The fifth electron miniband of a GaAs/AlGaAs superlattice with ten layers in 37.2 nm

At zero in-plane momentum, an electron's envelope u(z) has H = −(d/dz) p (d/dz) + V, with p = (38.1/m) meV nm² for a relative mass m. These model layers repeat without end:

layer | material | d (nm) | V (meV) | m
1 | Al0.4Ga0.6As | 1.2 | 330 | 0.1
2 | GaAs | 5 | 0 | 0.067
3 | Al0.4Ga0.6As | 2 | 330 | 0.1
4 | GaAs | 4 | 0 | 0.067
5 | Al0.4Ga0.6As | 2.5 | 330 | 0.1
6 | GaAs | 7 | 0 | 0.067
7 | Al0.4Ga0.6As | 3 | 330 | 0.1
8 | GaAs | 5 | 0 | 0.067
9 | Al0.4Ga0.6As | 2.5 | 330 | 0.1
10 | GaAs | 5 | 0 | 0.067

Enclose miniband 5 for all Bloch vectors, in meV.

All bounds are rounded outwards (lower ones down, upper ones up). Widths, gaps and percentages come from the printed bounds.

A free (Neumann) cut lets u jump, so it can only lower the levels. A hard (Dirichlet) one forces u = 0, and can only raise them. Neither leaves any dependence on the Bloch vector. Cutting all ten interfaces leaves boxes with levels V + p(jπ/d)², from j = 0 if free and j = 1 if hard. Here p ≈ 381.00, 568.66, 381.00, 568.66, 381.00, 568.66, 381.00, 568.66, 381.00, 568.66 and pπ²/d² ≈ 2611.3, 224.50, 940.08, 350.78, 601.65, 114.54, 417.81, 224.50, 601.65, 224.50. Rounded outwards, the free levels start 0, 0, 0, 0, 0, 114 and the hard ones 115, 225, 225, 225, 351, 459.

Cutting through the middles of layers 1, 3, 5, 7 and 9 leaves five wells.

between layers | lowest free levels ≥ | lowest hard levels ≤
1 and 3 | 57.19, 263.47 | 116.16, 475.18
3 and 5 | 85.76, 339.67 | 135.63, 561.20
5 and 7 | 48.31, 189.22 | 59.56, 241.40
7 and 9 | 72.64, 275.90 | 94.84, 387.37
9 and 1 | 59.70, 266.50 | 111.48, 455.42

Sorted, these put miniband 5 in [85.76, 135.63] and miniband 6 above 189.22, which proves a gap between them.

Each level is certified by a count. A layer's solution with end values u and w gives ⟨H − E⟩ = a(u² + w²) − 2buw, where q = √(|E − V|/p), a = pq cot qd and b = pq/sin qd (hyperbolic if E < V). Adding these forms gives an exact Schur complement, a cyclic matrix in which neighbouring interfaces couple by −b (the last by +b if u is antiperiodic). So the levels below E number Σ ⌊qd/π⌋, over layers with E > V, plus that matrix's negative pivots (Wittrick–Williams).

By Floquet theory the bottom of miniband 5 is the fifth periodic level. At E = 115.83, with p and q unrounded in the later columns:

layer | E − V | q | qd | a | b
1 | −214.17 | 0.7498 | 0.900 | 398.8747 | 278.3923
2 | 115.83 | 0.4513 | 2.257 | −210.0173 | 331.6245
3 | −214.17 | 0.7498 | 1.500 | 315.6206 | 134.2297
4 | 115.83 | 0.4513 | 1.805 | −61.3082 | 263.8678
5 | −214.17 | 0.7498 | 1.874 | 299.4321 | 89.7820
6 | 115.83 | 0.4513 | 3.159 | 14536.3964 | −14538.6618
7 | −214.17 | 0.7498 | 2.249 | 292.0827 | 60.9387
8 | 115.83 | 0.4513 | 2.257 | −210.0173 | 331.6245
9 | −214.17 | 0.7498 | 1.874 | 299.4321 | 89.7820
10 | 115.83 | 0.4513 | 2.257 | −210.0173 | 331.6245

From the interface before layer 1, the diagonal is 188.8574, 188.8574, 105.6033, 254.3124, 238.1239, 14835.8285, 14828.4791, 82.0654, 89.4148, 89.4148 and the corner entry −331.6245. These rounded entries have pivots 189, −222, 602, 224, −72.2, 14948, 687, 76.7, −1345, 0.026, of the same signs as the exact ones, so the count is 1 + 3 = 4 and the bottom is above 115.83.

The top of miniband 5 is the fifth antiperiodic level. At E = 116.21:

layer | E − V | q | qd | a | b
1 | −213.79 | 0.7491 | 0.899 | 398.737 | 278.456
2 | 116.21 | 0.4521 | 2.260 | −211.954 | 333.179
3 | −213.79 | 0.7491 | 1.498 | 315.424 | 134.308
4 | 116.21 | 0.4521 | 1.808 | −62.213 | 264.488
5 | −213.79 | 0.7491 | 1.873 | 299.213 | 89.859
6 | 116.21 | 0.4521 | 3.164 | 11257.321 | −11260.256
7 | −213.79 | 0.7491 | 2.247 | 291.849 | 61.009
8 | 116.21 | 0.4521 | 2.260 | −211.954 | 333.179
9 | −213.79 | 0.7491 | 1.873 | 299.213 | 89.859
10 | 116.21 | 0.4521 | 2.260 | −211.954 | 333.179

From the interface before layer 1, the diagonal is 186.783, 186.783, 103.470, 253.211, 237.000, 11556.534, 11549.170, 79.895, 87.259, 87.259 and the corner entry 333.179. These rounded entries have pivots 187, −228, 590, 223, −77.2, 11661, 676, 74.4, −1405, −0.60, of the same signs as the exact ones, so the count is 1 + 4 = 5 and the top is below 116.21.

Bisecting on the same count gives the levels for each choice of cut:

cut at | bottom ≥ | top ≤ | excess over the last row's width | time
every interface | 0 | 351 | 9.5×10⁴% | –
every barrier | 85.76 | 135.63 | 1.3×10⁴% | 1.0 s
middle of layer 1 only | 109.4 | 119.5 | 2622% | 0.2 s on average
middle of layer 2 only | 112.6 | 212.0 | 2.7×10⁴% | –
middle of layer 3 only | 98.3 | 122.3 | 6369% | –
middle of layer 4 only | 107 | 210 | 2.8×10⁴% | –
middle of layer 5 only | 110.6 | 124.2 | 3566% | –
middle of layer 6 only | 97 | 211 | 3.1×10⁴% | –
middle of layer 7 only | 115.822 | 116.201 | 2.2% | –
middle of layer 8 only | 98 | 211 | 3.0×10⁴% | –
middle of layer 9 only | 114.60 | 117.46 | 671% | –
middle of layer 10 only | 99 | 213 | 3.1×10⁴% | –
no cut | 115.830 | 116.201 | – | 0.1 s

The free cut in layer 3 loses about 18 at the bottom. Adding γu² just after it and subtracting γu² just before it changes nothing in the uncut crystal, but makes the bound 111.887 at γ = 560, 115.779 at γ = 1100 and 112.747 at γ = 2300 meV nm. These γ are chosen from the uncut crystal's edge state, as about half, once and twice its p(du/dz)/u ≈ 1129 there.

With no cut, the bottom is also at most 115.831 and the top at least 116.200, so the width lies in [0.369, 0.371]. Miniband 4 ends in [97.445, 97.446], so the gap below lies in [18.384, 18.386]. Miniband 6 starts in [212.122, 212.123], so the gap above lies in [95.921, 95.923].